Band minimum with Raman-type spin–orbit coupling, in a square lattice with plane group p4mm

A spin-½ particle in the infinite plane has H = p² + 1.5 p₁σy + 0.8 σz + V, where p₁ and p₂ are the components of −i∇ along ∇x and across it (on the side of ∇y), and

V = 1.5 C₁ + C₂
C₁ = cos 2x cos y + cos x cos 2y
C₂ = cos 3x + cos 3y

Lengths are in units of a/2π and energies of (2πħ/a)²/2m, for a square of side a. Reciprocal vectors G = (h, j) have integer entries, and |G|² = h² + j². Bound its least energy E₁ over all Bloch vectors.

Bounds are rounded outwards (lower ones down, upper ones up), and squared distances are rounded up. Percentages come from the printed numbers.

Term by term, V ≥ v = −(1.5×2 + 1×2) = −5. First bound E₀, the least energy of p² + V, whose eigenfunction is positive and so fully symmetric.

function | t = p² | mean square
f₁ = 1 | 0 | 1
f₂ = cos x cos y | 2 | 1/4
f₃ = cos 2x + cos 2y | 4 | 1
f₄ = cos 2x cos y + cos x cos 2y | 5 | 1/2
f₅ = cos 2x cos 2y | 8 | 1/4
f₆ = cos 3x + cos 3y | 9 | 1
f₇ = cos 3x cos y + cos x cos 3y | 10 | 1/2
f₈ = cos 4x + cos 4y | 16 | 1
f₉ = cos 3x cos 3y | 18 | 1/4
f₁₀ = cos 4x cos 2y + cos 2x cos 4y | 20 | 1/2
f₁₁ = cos 5x cos y + cos x cos 5y | 26 | 1/2

C₁f₁ = f₄
C₂f₁ = f₆
Vf₁ = 1.5 f₄ + f₆
C₁f₄ = (1/2) f₁ + (1/2) f₂ + (1/4) f₃ + (1/2) f₇ + (1/4) f₈ + (1/2) f₉ + (1/4) f₁₀
C₂f₄ = f₂ + f₅ + (1/2) f₁₀ + (1/2) f₁₁
Vf₄ = 0.75 f₁ + 1.75 f₂ + 0.375 f₃ + f₅ + 0.75 f₇ + 0.375 f₈ + 0.75 f₉ + 0.875 f₁₀ + 0.5 f₁₁

Orthogonal to f₁ and f₄, p² + V ≥ t + v ≥ 1 − 5 = −4. So E = −4.001 is a lower bound if the Schur complement of p² + V − E on f₁ and f₄ is nonnegative. Each other function lowers that by at most the product of its couplings over t + v − E, which leaves [[a, b], [b, c]], with
a = 4.001 − 1/8.001 ≥ 3.876
c = 4.5005 − 0.765625/1.001 − 0.140625/3.001 − 0.25/7.001 − 0.28125/9.001 − 0.140625/15.001 − 0.140625/17.001 − 0.3828125/19.001 − 0.125/25.001 ≥ 3.579
b = 0.75
As a > 0 and ac ≥ b², E₀ ≥ −4.001. From above, f₁ + u f₄ has energy (1.5 u + 2.5 u²)/(1 + 0.5 u²), and u = −0.29 gives E₀ ≤ −0.215. More functions give −0.482 ≤ E₀ ≤ −0.481.

Without V the least energy is min [p² − √(2.25 p² + 0.64)] = −3049/3600, so E₁ ≥ −5.85. Multiplying the minimizing spinor plane wave by that eigenfunction gives E₁ ≤ E₀ − 3049/3600 ≤ −1.32. Completing squares, H = (p₁ + 0.75σy)² + p₂² − 0.5625 + 0.8σz + V. A gauge field, even a matrix one, can't bring the kinetic energy below that of the spinor's modulus, so this diamagnetic inequality gives E₁ ≥ E₀ − 0.5625 − 0.8 ≥ −1.85. Or give a share s of p² to the spin terms and the rest to V, and add the two parts' least energies. These rows include the best of s = 0.1, 0.2, …, 0.9:

s | spin part ≥ | lattice part ≥ | E₁ ≥
0.2 | −2.87 | −0.76 | −3.63
0.4 | −1.53 | −1.18 | −2.71
0.6 | −1.11 | −1.77 | −2.88

V's symmetries that keep the two axes, with the spin turned to match and time reversed for each reflection, leave 1/4 of the zone, a quadrilateral with corners Γ = (0, 0), X = (1/2, 0), X′ = (0, 1/2) and M = (1/2, 1/2). Keep 354 spinor waves, and use H ≥ p² − 1.5 |p| − 5.8 on the rest, with |p| ≥ |G| − max |k|, in a Schur complement at energy 0.5, to get a lower matrix. Cut the domain into cells, and let μ be the lower matrix's least eigenvalue at k, which is at most the lowest band there. For any point c, μ − |k − c|² is concave in k, so its least value at the corners bounds the whole cell. With rounded entries, eight triangles give E₁ ≥ −1.62:

corners | μ there | c | squared distance to c | least difference
Γ, (0, 1/4), (1/4, 1/4) | −1.59, −1.58, −1.58 | (0.12, 0.12) | 0.03, 0.04, 0.04 | −1.62
Γ, (1/4, 0), (1/4, 1/4) | −1.59, −1.59, −1.58 | (0.12, 0.1) | 0.03, 0.03, 0.04 | −1.62
(0, 1/4), X′, (1/4, 1/4) | −1.58, −1.57, −1.58 | (0.12, 0.36) | 0.03, 0.04, 0.03 | −1.61
(1/4, 0), X, (1/4, 1/4) | −1.59, −1.59, −1.58 | (0.38, 0.1) | 0.03, 0.03, 0.04 | −1.62
(1/4, 1/4), X′, (1/4, 1/2) | −1.58, −1.57, −1.57 | (0.14, 0.36) | 0.03, 0.04, 0.04 | −1.61
(1/4, 1/4), (1/4, 1/2), M | −1.58, −1.57, −1.58 | (0.38, 0.38) | 0.04, 0.04, 0.03 | −1.62
(1/4, 1/4), X, (1/2, 1/4) | −1.58, −1.59, −1.59 | (0.4, 0.12) | 0.04, 0.03, 0.03 | −1.62
(1/4, 1/4), (1/2, 1/4), M | −1.58, −1.59, −1.58 | (0.4, 0.36) | 0.04, 0.03, 0.03 | −1.62

Ritz's value at X gives E₁ ≤ −1.589735. The slack is the distance to the best upper bound, as a share of E₀ − E₁ ≈ 1.11. Now bisect the worst cell repeatedly, each half keeping its parent's bound if that is better. Here the corner values and distances aren't rounded.

method | E₁ ≥ | slack | time
diamagnetic | −1.85 | 23% | –
sharing, s = 0.4 | −2.71 | 101% | –
two triangles | −1.71 | 11% | 0.4 s
eight triangles | −1.616 | 2.4% | 2.5 s
30 triangles | −1.5925 | 0.25% | 9.6 s
120 triangles | −1.589749 | 0.0013% | 33 s

So −1.589749 ≤ E₁ ≤ −1.589735. At Γ the band is at least −1.5827, so the minimum isn't there. The spin terms gain between 1.30 and 1.31 times what they do without V. At other couplings:

spin–orbit terms times | E₀ − E₁ | without V | a near-best k
0.5 | [0.85, 0.86] | 0.80 | (0, 0)
1 | [1.10, 1.11] | 0.85 | (0.50, 0)
1.5 | [1.65, 1.66] | 1.39 | (0, 0)